Raising a lower bound one operator at a time: the π electrons of the molecule C=C(F)OC with its C2–F bond stretched to 2.35 Å

The molecule C₃H₅FO (SMILES C=C(F)OC, with its heavy atoms numbered from the left), with its C2–F bond stretched from 1.35 to 2.35 Å. Bond lengths in Å: C1–C2 1.32. We keep 6 electrons in 4 localized RHF/6-31G orbitals, and freeze the other 34. Filled in the mean field: 1 = p(F), 2 = p(O), 3 = π(C1–C2). Empty: 4 = π*(C1–C2).

Let a_p and b_p remove an up and a down electron from orbital p, and E_pq = a_p†a_q + b_p†b_q. Then H = Σ h_pq E_pq + ½ Σ (pq|rs) (E_pq E_rs − δ_qr E_ps) is defined by these rounded integrals, with h_pq = h_qp and (pq|rs) = (qp|rs) = (rs|pq). Any others are set to zero. That can drop small repulsion integrals. With that and the rounding, this H is only a model of the active space. Energies are in millihartree.
h11 = −2086, h22 = −2243, h33 = −1859, h44 = −1583, h13 = −10, h14 = −10, h23 = −123, h24 = −50, h34 = 194
(11|11) = 890, (11|22) = 165, (11|33) = 188, (11|44) = 190, (22|22) = 754, (22|33) = 278, (22|44) = 315, (33|33) = 468, (33|44) = 470, (44|44) = 492
(23|23) = 7, (24|24) = 35, (34|34) = 143
(11|13) = −2, (11|14) = 25, (11|23) = 5, (11|24) = −5, (11|34) = −29, (22|12) = −2, (22|14) = −3, (22|23) = 13, (22|24) = 108, (22|34) = −63, (33|14) = −6, (33|23) = 2, (33|24) = −38, (33|34) = −9, (44|14) = −7, (44|23) = 3, (44|24) = −33, (44|34) = −11
(13|34) = −3, (14|34) = −2, (23|34) = −29, (24|34) = −9

E₀ is the lowest energy of this finite-basis H for N↑ = 3 up and N↓ = 3 down electrons. Write u_p = a_p†a_p and d_p = b_p†b_p for the occupations. ⟨H⟩ is linear in the moments, the expectation values of normal-ordered products, which make up the reduced density matrices (RDMs). As H is real, we can take the state to be real, so that a product and its adjoint have the same moment. We also average every state over exchanging up and down, so that ⟨d1⟩ = ⟨u1⟩ and so on. Minimizing ⟨H⟩ over all values of the moments that meet a chosen set of necessary conditions is a semidefinite program, and gives a lower bound (the variational 2-RDM method, or bootstrap).

The N-representability conditions that we impose are:
- Sum rules: ⟨(N↑ − 3)X⟩ = ⟨(N↓ − 3)X⟩ = 0, where X is 1, a_p†a_q or b_p†b_q.
- Box bounds: a product of occupations has a moment between 0 and 1, and any other moment is within ±0.5.
- ⟨A†A⟩ ≥ 0 for each single operator A that is a product of one or two creators or annihilators.
- The square O†O has ⟨O†O⟩ ≥ 0 for every real combination O of the operators in a chosen basis, so that their moment matrix ⟨A†B⟩ is positive semidefinite. It has a block for each way of changing N↑ and N↓, up to exchanging them: a†a (with b†b and 1), a†b, aa, ba, a†a†, a†b†, a and a†. Complete blocks give the P (pair), Q (hole pair) and G (particle–hole) conditions. With only two holes, Q alone would already be exact.

This H is small enough to diagonalize, so we do that first. To make a trial state, we take the main kets of the exact lowest state, and optimize and round their amplitudes. This trial state, which we don't normalize, gives an upper bound. In its kets, pq creates the singlet pair a_p†b_q† + a_q†b_p†, and pp creates a_p†b_p†.
ψ = 200|11 22 33⟩ − 42|11 22 44⟩ − 7|11 23 44⟩ − 5|11 33 44⟩
Its energy is U ≈ −7785.447, and its correlation energy, counted from its first ket, is 31. The orbitals hold 2.00, 2.00, 1.91 and 0.09 electrons. By the gap we mean U minus the lower bound, and by a gain or loss a rise or fall of the lower bound. We also solve with complete blocks beforehand, and use that bound and E₀ to judge our progress and decide when to stop.

We start with the operators that act only within orbitals {3, 4}:
Block a†a: 1, u3, a3†a4, a4†a3, u4, d3, b3†b4, b4†b3, d4
Block a†b: a3†b3, a3†b4, a4†b3, a4†b4
Block aa: a4a3
Block ba: b3a3, b4a3, b3a4, b4a4
Block a†a†: a3†a4†
Block a†b†: a3†b3†, a3†b4†, a4†b3†, a4†b4†
Block a: a3, a4
Block a†: a3†, a4†
The bound is then −8950.

At each step we look for single operators or small groups that would rule out the current minimizer, and shortlist them, mainly by cheap estimates that use ψ. We try each candidate by solving again, and keep the one that raises the bound most per operator. Those that we show or work through are picked afterwards: the winner, and a sample that favours large gains and violations. Choices are made before rounding, and ties or very near ties are broken arbitrarily. Gains, losses and computed bounds follow from the rounded gaps, so a very small gain or loss shows as zero. Moments, matrix entries, weights and other diagnostics are each rounded from unrounded values, so they can disagree in the last digits, or show as zero when small. Numbers are computed in floating point unless they are called proved. Proved bounds are rounded outwards, and the windows between them come from the printed numbers, as do percentages. By the minimizer we mean the optimal moments, taken near their analytic centre if they aren't unique.

The dual solution is a certificate: it writes ⟨H⟩ as the bound plus nonnegative terms, such as weighted squares. A term's slack is its value in ψ, so the slacks add up to the gap and show where the bound, or ψ, falls short. In a tight certificate, an operator's square can therefore have a large weight only if the operator nearly annihilates ψ. A certificate's split into squares isn't unique, so squares that we quote in different places can come from different splits. In tables, O combines the new operators, and perhaps some already in the basis, so that its square has a negative average at the minimizer.

Step 1. The gap is 1165. We try 51 candidates, and show 9.
Slack in each block or other part of the certificate, leaving out any that rounds to zero: box bounds 1162, single operators 2, a†a 1.
The off-diagonal moments that lower the minimizer's energy most, relative to ψ, are ⟨a2†a3⟩ = 0.5 (0.01 in ψ; coefficient −492 in ⟨H⟩, counting every term with this moment), ⟨d2a2†a4⟩ = −0.5 (0.00 in ψ; coefficient 432 in ⟨H⟩) and ⟨u2a3†a4⟩ = 0.5 (0.00 in ψ; coefficient −252 in ⟨H⟩).
add | O | ⟨O†O⟩ | in ψ | gain
a2†a3 | a2†a3 − 0.7 u4 − 0.7 b3†b4 | −1.4 | 0.03 | 316
a2†a3, a2†a4 | a2†a3 + a2†a4 − b3†b4 | −3.0 | 0.05 | 624
a2†a4 | a2†a4 + 0.7 a3†a4 − 0.7 b3†b4 | −1.4 | 0.03 | 333
b2†b3 | b2†b3 − 0.7 a3†a4 − 0.7 u4 | −1.4 | 0.03 | 316
b2†b4 | b2†b4 − 0.7 a3†a4 − 0.7 u4 | −1.4 | 0.05 | 333
a2†b2, a2†b3, a2†b4 | a2†b2 − a2†b4 − 0.8 a2†b3 | −3.3 | <0.01 | 779
a2†b3, a2†b4 | a2†b3 + a2†b4 + a3†b3 | −3.0 | <0.01 | 509
b2a2 | b4a4 + 0.4 b2a2 | −0.20 | 0.19 | 40
b4a2 | b4a2 − 0.7 b4a3 − 0.7 b3a4 | −1.4 | 0.03 | 188
We keep a2†a4, which moves an electron from π*(C1–C2) to p(O). Since a2†a4 puts an electron into the nearly full p(O), it nearly annihilates ψ, and its square averages to only 0.0018 there. The new certificate has a2†a4 in the square of a2†a4 − 0.17 d3 − 0.017 b3†b4 + 0.17 + …, with weight 1067, and its cross terms with a2†a4 supply all of the coefficient −36 of ⟨a2†b4†b3a4⟩ in ⟨H⟩.

Step 2. The gap is 832. We try 52 candidates, and show 9.
(a) The minimizer has ⟨d1a2†a4⟩ = 0.5 (0.00 in ψ; coefficient −20 in ⟨H⟩), ⟨u1⟩ = 1, ⟨u4⟩ = 0.04, ⟨u2u4⟩ = 0.04 and ⟨a2†a4⟩ = 0.00. For O = a2†a4 − 0.8 d1 + 0.6,
⟨O†O⟩ = [⟨u4⟩ − ⟨u2u4⟩] + 0.64⟨u1⟩ + 0.36 − 1.6⟨d1a2†a4⟩ + 1.2⟨a2†a4⟩ − 0.96⟨u1⟩ = 0.00 + 0.64 + 0.36 − 0.80 + 0.00 − 0.96 = −0.76, against 0.042 in ψ.
Adding d1 would constrain ⟨d1a2†a4⟩, ⟨u1a3†a4⟩ and ⟨d1a3†a4⟩, whose box-bound terms have slack 112 + 68 + 2 = 182. It gains 362.
(b) The minimizer has ⟨d2a2†a4⟩ = −0.5 (0.00 in ψ; coefficient 432 in ⟨H⟩) and ⟨u2⟩ = 1.00. For O = a2†a4 + 0.8 d2 − 0.6,
⟨O†O⟩ = [⟨u4⟩ − ⟨u2u4⟩] + 0.64⟨u2⟩ + 0.36 + 1.6⟨d2a2†a4⟩ − 1.2⟨a2†a4⟩ − 0.96⟨u2⟩ = 0.00 + 0.64 + 0.36 − 0.80 + 0.00 − 0.96 = −0.76, against 0.042 in ψ.
Adding d2 would constrain ⟨d2a2†a4⟩ and ⟨d2a3†a4⟩, whose box-bound terms have slack 114 + 66 = 180. It gains 362.
(c) The minimizer has ⟨a2†b3†b4a3⟩ = 0.5 (0.00 in ψ; coefficient −116 in ⟨H⟩), ⟨u2u3⟩ = 0.96 and ⟨u3u4⟩ = 0.00. For O = a3†a2 − b3†b4,
⟨O†O⟩ = [⟨u2⟩ − ⟨u2u3⟩] + [⟨u4⟩ − ⟨u3u4⟩] − 2⟨a2†b3†b4a3⟩ = 0.04 + 0.04 − 1.00 = −0.92, against 0.087 in ψ.
Adding a3†a2 would constrain ⟨a2†b4†b3a3⟩, ⟨a2†b3†b4a3⟩, ⟨d3a2†a3⟩ and ⟨d4a2†a3⟩, whose box-bound terms have slack 58 + 58 + 6 + 4 = 126. It gains 143.
Gains from other candidates: a1†a4 → 61; a2†a3 → 291; d1 and d2 → 362; b4a2 → 64; a2†b4† → 60; a3†b2† → 62.
We keep d1, which counts the down electrons in p(F). To see why d1 and the constant go together, note that d1|11 22 33⟩ = |11 22 33⟩. So this ket of ψ is annihilated by d1 − 1. Its square averages to 0 in ψ, against 1.0 for d1 alone. The new certificate has d1 in the square of d1 − 0.21 a2†a4 + 0.07 d4 − 1.09 + …, with weight 1096.

Step 3. The gap is 470. We try 50 candidates, and show 12.
Slack by part: box bounds 468, a†a 1, a†b 1.
Terms with most slack, taking at most one from each block: 196(0.5 − ⟨u1a2†a3⟩) has 96; 116(0.5 − ⟨a2†b4†b3a3⟩) has 58.
(a) The minimizer has ⟨a2†b3†b4a3⟩ = 0.5 (0.00 in ψ; coefficient −116 in ⟨H⟩), ⟨u2⟩ = 1.00, ⟨u3⟩ = 0.96, ⟨u4⟩ = 0.04, ⟨u2d3⟩ = 0.96 and ⟨u3d4⟩ = 0.00. For O = a3†b2† − a4†b3†,
⟨O†O⟩ = [1 − ⟨u2⟩ − ⟨u3⟩ + ⟨u2d3⟩] + [1 − ⟨u3⟩ − ⟨u4⟩ + ⟨u3d4⟩] − 2⟨a2†b3†b4a3⟩ = 0.00 + 0.00 − 1.00 = −1.00, against less than 0.01 in ψ.
Adding a3†b2† would constrain ⟨a2†b3†b4a3⟩ and ⟨d3a2†a3⟩, whose box-bound terms have slack 58 + 6 = 64. It gains 62.
(b) The minimizer has ⟨a2†b4†b3a3⟩ = 0.5 (0.00 in ψ; coefficient −116 in ⟨H⟩), ⟨d4a2†a3⟩ = 0.5 (0.01 in ψ; coefficient 12 in ⟨H⟩), ⟨u2u3⟩ = 0.96 and ⟨u3u4⟩ = 0.00. For O = a2†a3 − 0.7 b3†b4 − 0.7 d4,
⟨O†O⟩ = [⟨u3⟩ − ⟨u2u3⟩] + 0.49[⟨u4⟩ − ⟨u3u4⟩] + 0.49⟨u4⟩ − 1.4⟨a2†b4†b3a3⟩ − 1.4⟨d4a2†a3⟩ = 0.00 + 0.02 + 0.02 − 0.70 − 0.70 = −1.36, against 0.03 in ψ.
Adding a2†a3 would constrain ⟨a2†b4†b3a3⟩, ⟨a2†b3†b4a3⟩, ⟨d3a2†a3⟩ and ⟨d4a2†a3⟩, whose box-bound terms have slack 58 + 58 + 6 + 4 = 126. It gains 238.
Gains from other candidates: a1†a3 → 40; a1†a4 → 117; a3†a1 → 21; b2†b3 → 222; b3†b2 → 219; b4†b2 → 36; a2†b3 → 72; b2a4 → 64; a2†b2† → 40; a1 → 13.
We keep a2†a3, which moves an electron from π(C1–C2) to p(O). Since a2†a3 puts an electron into the nearly full p(O), it nearly annihilates ψ, and its square averages to only 0.0018 there. The new certificate has a2†a3 in the square of a2†a3 − 0.75 a3†a4 + 0.49 u3 − 0.4 + …, with weight 372, and its cross terms with a2†a3 supply −296 of the coefficient −492 of ⟨a2†a3⟩ in ⟨H⟩.

Step 4. The gap is 232.3. We try 51 candidates, and show 7.
Slack by part: box bounds 230, a†a 2.
Off the diagonal, the energy is lowered most by ⟨d1a1†a4⟩ = −0.5 (0.00 in ψ; coefficient 100 in ⟨H⟩), ⟨a2†b4†b2a4⟩ = −0.5 (0.00 in ψ; coefficient 70 in ⟨H⟩), ⟨a2†b2†b4a4⟩ = −0.5 (−0.02 in ψ; coefficient 70 in ⟨H⟩) and ⟨a1†a3⟩ = 0.5 (0.00 in ψ; coefficient −40 in ⟨H⟩).
The minimizer has ⟨d1a1†a4⟩ = −0.5 (0.00 in ψ; coefficient 100 in ⟨H⟩), ⟨d3a1†a4⟩ = 0.5 (0.00 in ψ; coefficient −24 in ⟨H⟩), ⟨u1⟩ = 1, ⟨u3⟩ = 0.95, ⟨u4⟩ = 0.05, ⟨u1u3⟩ = 0.95 and ⟨u1u4⟩ = 0.05. For O = a1†a4 + 0.7 d1 − 0.7 d3,
⟨O†O⟩ = [⟨u4⟩ − ⟨u1u4⟩] + 0.49⟨u1⟩ + 0.49⟨u3⟩ + 1.4⟨d1a1†a4⟩ − 1.4⟨d3a1†a4⟩ − 0.98⟨u1u3⟩ = 0.00 + 0.49 + 0.47 − 0.70 − 0.70 − 0.93 = −1.37, against 0.02 in ψ.
Adding a1†a4 would constrain ⟨d1a1†a4⟩, ⟨d4a1†a4⟩, ⟨d3a1†a4⟩, ⟨a1†b4†b3a4⟩ and 2 more, whose box-bound terms have slack 39 + 25 + 23 + 4 + 8 = 99. It gains 117.3.
Other candidates:
add | O | ⟨O†O⟩ | in ψ | gain
a1†a3 | a1†a3 − 0.7 u4 − 0.7 b3†b4 | −1.4 | 0.04 | 39.6
a4†a1 | d1 − d3 + 0.8 a4†a1 | −0.95 | 0.65 | 106.9
b1†b4 | b1†b4 − 0.7 a3†a4 + 0.7 b3†b4 | −1.4 | 0.04 | 61.3
b4a1 | b4a1 − b3a4 | −0.94 | 0.047 | 34.3
a4†b1† | a3†b4† − a4†b1† | −1.0 | 0 | 21.1
a1† | a1† + a3† | −1.0 | 0.04 | 42.9
We keep a1†a4, which moves an electron from π*(C1–C2) to p(F).

Step 5. The gap is 115.0. We try 50 candidates, and show 14.
Slack by part: box bounds 113, a†a 2.
Terms with most slack: 70(0.5 + ⟨a2†b4†b2a4⟩) has 35; 70(0.5 + ⟨a2†b2†b4a4⟩) has 33.
(a) The minimizer has ⟨a2†b2†b3a3⟩ = −0.5 (0.01 in ψ; coefficient 14 in ⟨H⟩), ⟨u2⟩ = 0.99, ⟨u3⟩ = 0.95, ⟨u2d2⟩ = 0.99 and ⟨u3d3⟩ = 0.95. For O = a2†b2† + a3†b3†,
⟨O†O⟩ = [1 − 2⟨u2⟩ + ⟨u2d2⟩] + [1 − 2⟨u3⟩ + ⟨u3d3⟩] + 2⟨a2†b2†b3a3⟩ = 0.01 + 0.05 − 1.00 = −0.94, against 0.05 in ψ.
Adding a2†b2† would constrain ⟨a2†b2†b4a4⟩ and ⟨a2†b2†b3a3⟩, whose box-bound terms have slack 33 + 7 = 40. It gains 40.4.
(b) The minimizer has ⟨a2†b3†b2a3⟩ = −0.5 (0.00 in ψ; coefficient 14 in ⟨H⟩). For O = a2†b2 − a3†b3,
⟨O†O⟩ = [⟨u2⟩ − ⟨u2d2⟩] + [⟨u3⟩ − ⟨u3d3⟩] + 2⟨a2†b3†b2a3⟩ = 0.00 + 0.00 − 1.00 = −1.00, against less than 0.01 in ψ.
Adding a2†b2 would constrain ⟨a2†b4†b2a4⟩ and ⟨a2†b3†b2a3⟩, whose box-bound terms have slack 35 + 7 = 42. It gains 41.6.
(c) The minimizer has ⟨a1†b3†b4a3⟩ = 0.5 (0.00 in ψ; coefficient −12 in ⟨H⟩), ⟨u1⟩ = 1.00, ⟨u4⟩ = 0.05, ⟨u1d3⟩ = 0.95 and ⟨u3d4⟩ = 0.01. For O = a1†b3† − a3†b4†,
⟨O†O⟩ = [1 − ⟨u1⟩ − ⟨u3⟩ + ⟨u1d3⟩] + [1 − ⟨u3⟩ − ⟨u4⟩ + ⟨u3d4⟩] − 2⟨a1†b3†b4a3⟩ = 0.00 + 0.01 − 1.00 = −0.99, against 0 in ψ.
Adding a1†b3† would constrain ⟨a1†b3†b4a3⟩, whose box-bound term has slack 6. It gains 6.0.
Gains from other candidates: a1†a3 → 26.0; a2†a1 → 13.8; a3†a2, b1†b2 and b3†b2 → 25.1; a3†a2, b2†b3 and b3†b2 → 15.4; b1†b3 → 22.0; b2†b4 → 35.1; b4†b2 → 33.7; b2a2 → 35.8; b4a2 and b2a4 → 33.6; b1a4 → 5.7; a1†a2† and a2†a3† → 10.0.
We keep a2†b2, which flips the spin in p(O).

Step 6. The gap is 73.4. We try 50 candidates, and show 12.
Terms with most slack: 70(0.5 + ⟨a2†b2†b4a4⟩) has 33; 20(0.5 − ⟨u2a1†a3⟩) has 10; 14(0.5 + ⟨a2†b2†b3a3⟩) has 7.
(a) The minimizer has ⟨a1†b4†b3a3⟩ = 0.5 (0.00 in ψ; coefficient −12 in ⟨H⟩), ⟨u3⟩ = 0.95, ⟨u4⟩ = 0.05, ⟨u1u3⟩ = 0.95 and ⟨u3u4⟩ = 0.01. For O = a1†a3 − b3†b4,
⟨O†O⟩ = [⟨u3⟩ − ⟨u1u3⟩] + [⟨u4⟩ − ⟨u3u4⟩] − 2⟨a1†b4†b3a3⟩ = 0.00 + 0.04 − 1.00 = −0.96, against 0.04 in ψ.
Adding a1†a3 would constrain ⟨a1†b4†b3a3⟩, ⟨a1†b3†b4a3⟩ and ⟨d1a1†a3⟩, whose box-bound terms have slack 6 + 6 + 4 = 16. It gains 26.0.
(b) The minimizer has ⟨a2†b2†b4a4⟩ = −0.5 (−0.02 in ψ; coefficient 70 in ⟨H⟩), ⟨u2d2⟩ = 0.99 and ⟨u4d4⟩ = 0.05. For O = b4a4 + 0.4 b2a2,
⟨O†O⟩ = ⟨u4d4⟩ + 0.16⟨u2d2⟩ + 0.8⟨a2†b2†b4a4⟩ = 0.05 + 0.16 − 0.40 = −0.19, against 0.19 in ψ.
Adding b2a2 would constrain ⟨a2†b2†b4a4⟩ and ⟨a2†b2†b3a3⟩, whose box-bound terms have slack 33 + 7 = 40. It gains 35.4.
(c) The minimizer has ⟨a2†b2†b3a3⟩ = −0.5 (0.01 in ψ; coefficient 14 in ⟨H⟩), ⟨u2⟩ = 0.99 and ⟨u3d3⟩ = 0.95. For O = a2†b2† + a3†b3†,
⟨O†O⟩ = [1 − 2⟨u2⟩ + ⟨u2d2⟩] + [1 − 2⟨u3⟩ + ⟨u3d3⟩] + 2⟨a2†b2†b3a3⟩ = 0.01 + 0.05 − 1.00 = −0.94, against 0.05 in ψ.
Adding a2†b2† would constrain ⟨a2†b2†b4a4⟩ and ⟨a2†b2†b3a3⟩, whose box-bound terms have slack 33 + 7 = 40. It gains 40.5.
Gains from other candidates: a3†a1 → 15.4; b4†b2 → 33.5; a1†b2 → 4.0; a1†b3 → 6.0; a1†b4 → 6.0; a3†b1 → 5.8; a4†b1 → 5.7; b4a1 and b1a4 → 5.6; a1†b3† → 6.0.
We keep a2†b2†, which puts a pair into p(O). Note that a2†b2†|11 33 44⟩ = a4†b4†|11 22 33⟩. These kets have amplitudes −5 and 200 in ψ, so they cancel in a2†b2† + 0.025 a4†b4†. Its square averages to 0 in ψ, against 0.00060 for a2†b2† alone. The new certificate has a2†b2† in the square of a2†b2† + 0.05 a4†b4† + …, with weight 747, and its cross terms with a2†b2† supply all of the coefficient 70 of ⟨a2†b2†b4a4⟩ in ⟨H⟩.

Step 7. The gap is 32.9. We try 50 candidates, and show 13.
Terms with most slack: 20(0.5 − ⟨u2a1†a3⟩) has 10; 12(0.5 − ⟨a1†b4†b3a3⟩) has 6.
(a) The minimizer has ⟨a1†b4†b3a3⟩ = 0.5 (0.00 in ψ; coefficient −12 in ⟨H⟩), ⟨u3⟩ = 0.95, ⟨u4⟩ = 0.05, ⟨u1u3⟩ = 0.95 and ⟨u3u4⟩ = 0.01. For O = a3†a4 − b1†b3,
⟨O†O⟩ = [⟨u4⟩ − ⟨u3u4⟩] + [⟨u3⟩ − ⟨u1u3⟩] − 2⟨a1†b4†b3a3⟩ = 0.04 + 0.00 − 1.00 = −0.96, against 0.04 in ψ.
Adding b1†b3 would constrain ⟨a1†b4†b3a3⟩ and ⟨a1†b3†b4a3⟩, whose box-bound terms have slack 6.0 + 6.0 = 12.0. It gains 22.0.
(b) For O = a1†a3 − b3†b4,
⟨O†O⟩ = [⟨u3⟩ − ⟨u1u3⟩] + [⟨u4⟩ − ⟨u3u4⟩] − 2⟨a1†b4†b3a3⟩ = 0.00 + 0.04 − 1.00 = −0.96, against 0.04 in ψ.
Adding a1†a3 would constrain ⟨a1†b4†b3a3⟩, ⟨a1†b3†b4a3⟩ and ⟨d1a1†a3⟩, whose box-bound terms have slack 6.0 + 6.0 + 4.0 = 16.0. It gains 26.0.
Gains from other candidates: a3†a1 → 15.5; b1†b2 → 0.0; b3†b1 → 21.7; a1†b1 and a3†b1 → 9.8; a1†b4 → 6.0; b3a1 → 4.9; b1a3 → 4.9; a1†a2† and a2†a3† → 10.0; a1†a3† and a2†a3† → 0.0; a2†b1† → 2.0; a3†b1† → 6.0.
We keep a1†a3, which moves an electron from π(C1–C2) to p(F).

Step 8. The gap is 6.89. We try 52 candidates, and show 9.
(a) The minimizer has ⟨d2a1†a2⟩ = 0.5 (0.00 in ψ; coefficient −8 in ⟨H⟩), ⟨u1⟩ = 1.00, ⟨u2⟩ = 0.99, ⟨u1u2⟩ = 0.99 and ⟨d1a1†a2⟩ = −0.17. For O = a1†a2 − 0.8 d2 + 0.6 d1,
⟨O†O⟩ = [⟨u2⟩ − ⟨u1u2⟩] + 0.64⟨u2⟩ + 0.36⟨u1⟩ − 1.6⟨d2a1†a2⟩ + 1.2⟨d1a1†a2⟩ − 0.96⟨u1u2⟩ = 0.00 + 0.63 + 0.36 − 0.80 − 0.20 − 0.95 = −0.96, against 0.04 in ψ.
Adding a1†a2 and d2 would constrain ⟨d2a1†a2⟩, whose box-bound term has slack 4.0. They gain 4.33, and separately they gain 4.33 and 0.00.
(b) The minimizer has ⟨d4a1†a2⟩ = −0.17 (0.00 in ψ; coefficient 0 in ⟨H⟩) and ⟨u4⟩ = 0.05. For O = a1†a2 + 0.9 d4,
⟨O†O⟩ = [⟨u2⟩ − ⟨u1u2⟩] + 0.81⟨u4⟩ + 1.8⟨d4a1†a2⟩ = 0.00 + 0.04 − 0.31 = −0.27, against 0.036 in ψ.
Adding a1†a2 gains 4.33.
(c) The minimizer has ⟨u1d2⟩ = 0.99, ⟨u2d2⟩ = 0.99 and ⟨a1†a2⟩ = 0.00. For O = a2†b1† − a2†b2†,
⟨O†O⟩ = [1 − ⟨u1⟩ − ⟨u2⟩ + ⟨u1d2⟩] + [1 − 2⟨u2⟩ + ⟨u2d2⟩] − 2[⟨d2a1†a2⟩ − ⟨a1†a2⟩] = 0.00 + 0.01 − 1.00 = −0.99, against less than 0.01 in ψ.
Adding a2†b1† would constrain ⟨d2a1†a2⟩, whose box-bound term has slack 4.0. It gains 4.00.
Gains from other candidates: a1†a2, a2†a1 and d2 → 4.33; a2†a1 and d2 → 4.00; b1†b2 → 0.00; a1†b2 → 3.99; a2†b1 → 3.95; a1†b2† → 4.00.
We keep a1†a2, which moves an electron from p(O) to p(F).

Step 9. The gap is 2.558. We try 50 candidates.
Terms with most slack: the square of a2†a4 − 0.59 d3 − 0.57 d4 + 0.85 + … with weight 415 has 1.6.
As a check, we then solve for each operator not yet in block a†a, with these gains: u1 → 0.007; a2†a1 → 0.002; u2 → 0.007; a3†a1 → 0.001; a3†a2 → 1.149; a4†a1 → 0.001; a4†a2 → 1.055; b1†b2 → 0.000; b1†b3 → 0.000; b1†b4 → 0.000; b2†b1 → 0.002; d2 → 0.000; b2†b3 → 0.458; b2†b4 → 0.216; b3†b1 → 0.007; b3†b2 → 1.564; b4†b1 → 0.001; b4†b2 → 2.002.
And for each not yet in block a†b: a1†b1 → 0.000; a1†b2 → 0.000; a1†b3 → 0.000; a1†b4 → 0.008; a2†b1 → 0.000; a2†b3 → 0.002; a2†b4 → 0.456; a3†b1 → 0.003; a3†b2 → 0.933; a4†b1 → 0.007; a4†b2 → 1.082.
And for each not yet in block a†b†: a1†b1† → 0.000; a1†b2† → 0.006; a1†b3† → 0.009; a1†b4† → 0.000; a2†b1† → 0.006; a2†b3† → 1.722; a2†b4† → 0.497; a3†b1† → 0.009; a3†b2† → 1.722; a4†b1† → 0.000; a4†b2† → 0.497.
The best of these is also the best of our candidates. We keep b4†b2, which moves an electron from p(O) to π*(C1–C2).

If a square averages to −v at the minimizer, forcing it up to zero should raise the bound by about kv²/2, where k is its stiffness. A new operator often gains more than that, since it allows other squares too. One extra solve gives the stiffness of every square: 1/k = gᵀ(∇²Φ)⁻¹g, where g is the gradient of that average with respect to the independent moments, and Φ = −μ Σ log det is the interior-point solver's barrier, summed over the blocks and scalar inequalities, at the central path's point with μ = gap/200. These estimates can be a poor guide, so we leave them out at steps where box bounds account for much of the gap, and out of a step's table, or its set of worked examples, if that has an estimate far above the gap.

Step 10. The gap is 0.556. We try 46 candidates, and show 10.
Slack by part: a†a 0.47, a†b 0.08, a†b† 0.01.
Terms with most slack: the square of a2†a4 − 0.48 d3 − 0.46 d4 + 0.77 + … with weight 635 has 0.28; the square of a2†b2 − 0.67 a4†b4 − 0.13 a3†b3 + … with weight 52 has 0.08.
add | lowest eigenvector of the enlarged matrix | eigenvalue −v | eigenvector's square in ψ | k | kv²/2 | gain
a2†a1, b2†b4 | 0.7 b2†b4 + 0.5 a2†a1 + 0.4 a2†a4 + 0.2 b3†b4 + … | −0.0047 | 0.00059 | 140 | 0.002 | 0.114
a4†a2 | 0.7 b3†b4 + 0.4 a2†a3 + 0.4 a3†a4 − 0.03 a4†a2 + … | −0.00064 | 0.00021 | 18000 | 0.004 | 0.063
b3†b2 | 0.6 d3 + 0.4 a3†a4 + 0.4 a2†a3 − 0.2 b3†b2 + … | −0.0011 | 0.00027 | 30 | <0.001 | 0.307
a1†b4 | 0.7 a1†b4 − 0.6 a2†b2 + 0.2 a4†b4 + 0.1 a3†b3 + … | −0.0049 | 0.00078 | 490 | 0.006 | 0.013
a3†b2 | 0.7 a2†b2 − 0.6 a3†b3 + 0.3 a3†b2 − 0.2 a4†b4 + … | −0.0029 | 0.00008 | 45000 | 0.19 | 0.147
b2a2, b3a2, b2a3 | b4a4 + 0.2 b3a3 + 0.1 b4a3 + 0.1 b3a4 + … | −0.0027 | 0.00016 | 23000 | 0.084 | 0.067
a1†b2† | 0.8 a1†b2† − 0.6 a3†b4† − 0.1 a4†b3† − 0.08 a3†b3† + … | −0.0034 | 0.00001 | 0.45 | <0.001 | 0.008
a2†b1† | 0.8 a2†b1† − 0.6 a4†b3† − 0.1 a3†b4† − 0.08 a3†b3† + … | −0.0034 | 0.00001 | 0.45 | <0.001 | 0.008
a2†b3† | 0.8 a2†b3† − 0.5 a3†b4† − 0.3 a2†b2† + 0.2 a3†b3† + … | −0.0041 | <0.00001 | 18000 | 0.15 | 0.275
a3†b2† | 0.8 a3†b2† − 0.5 a4†b3† − 0.3 a2†b2† + 0.2 a3†b3† + … | −0.0041 | <0.00001 | 18000 | 0.15 | 0.275
We keep b3†b2, which moves an electron from p(O) to π(C1–C2).

With 10 operators added, the bound is −7785.696 and the gap is 0.249. We stop here, because little is left to gain in this way.

To judge what completing one block would gain, we can add up kv²/2 over the negative eigenvectors that it would have at the last minimizer:
block | lowest eigenvalue | Σ kv²/2 | gain
a†a | −0.0021 | <0.001 | 0.174
a†b | −0.0025 | <0.001 | 0.183
aa | 0.0004 | 0 | 0.000
ba | −0.00057 | <0.001 | 0.024
a†a† | −0.00010 | <0.001 | 0.007
a†b† | −0.0040 | <0.001 | 0.183
Completing every block, which gives all of P, Q and G, would leave a gap of 0.066. Adding the T1 and T2 conditions as well, ⟨O†O + OO†⟩ ≥ 0 for every cubic O, would leave 0.066.

To see which of the first 9 choices still matter, we take each out of the final basis in turn:
operators | gain when added | loss if removed now
a2†a4 | 333 | 261.7
d1 | 362 | 374
a2†a3 | 238 | 20.41
a1†a4 | 117.3 | 103.8
a2†b2 | 41.6 | 42.0
a2†b2† | 40.5 | 1.112
a1†a3 | 26.0 | 26.01
a1†a2 | 4.33 | 4.06
b4†b2 | 2.002 | 0.745

The sum-of-squares certificate for the conditions that we chose, rounded to rational numbers and verified in exact arithmetic, proves E₀ ≥ −7785.696. These are some of its main squares:
weight | operator | slack
737 | a2†b2† − 0.04 a3†b4† − 0.04 a4†b3† + 0.03 a4†b4† + … | 0.001
691 | a2†a4 − 0.43 d3 − 0.41 d4 + 0.68 + … | 0.028
568 | a3†a4 − 0.41 a2†a3 + 0.34 d3 − 0.34 + … | 0.089
72 | a3†b3† + 0.21 a4†b4† + … | <0.0001
38 | a2†a3 + 0.41 d3 + 0.17 d4 − 0.43 + … | 0.001
19 | a1†a2 + 0.69 d1 + 0.33 d3 − 1.09 + … | 0.001
Note that d3|11 22 33⟩ = |11 22 33⟩. So this ket of ψ is annihilated by d3 − 1. Its square averages to 0.043 in ψ, against 1.0 for d3 alone.

With the trial state, we have proved −7785.696 ≤ E₀ ≤ −7785.447, a window of 0.249, or 0.80% of ψ's correlation energy. Our earlier diagonalization gave E₀ ≈ −7785.513, so the lower bound is off by 0.183 and the upper by 0.066.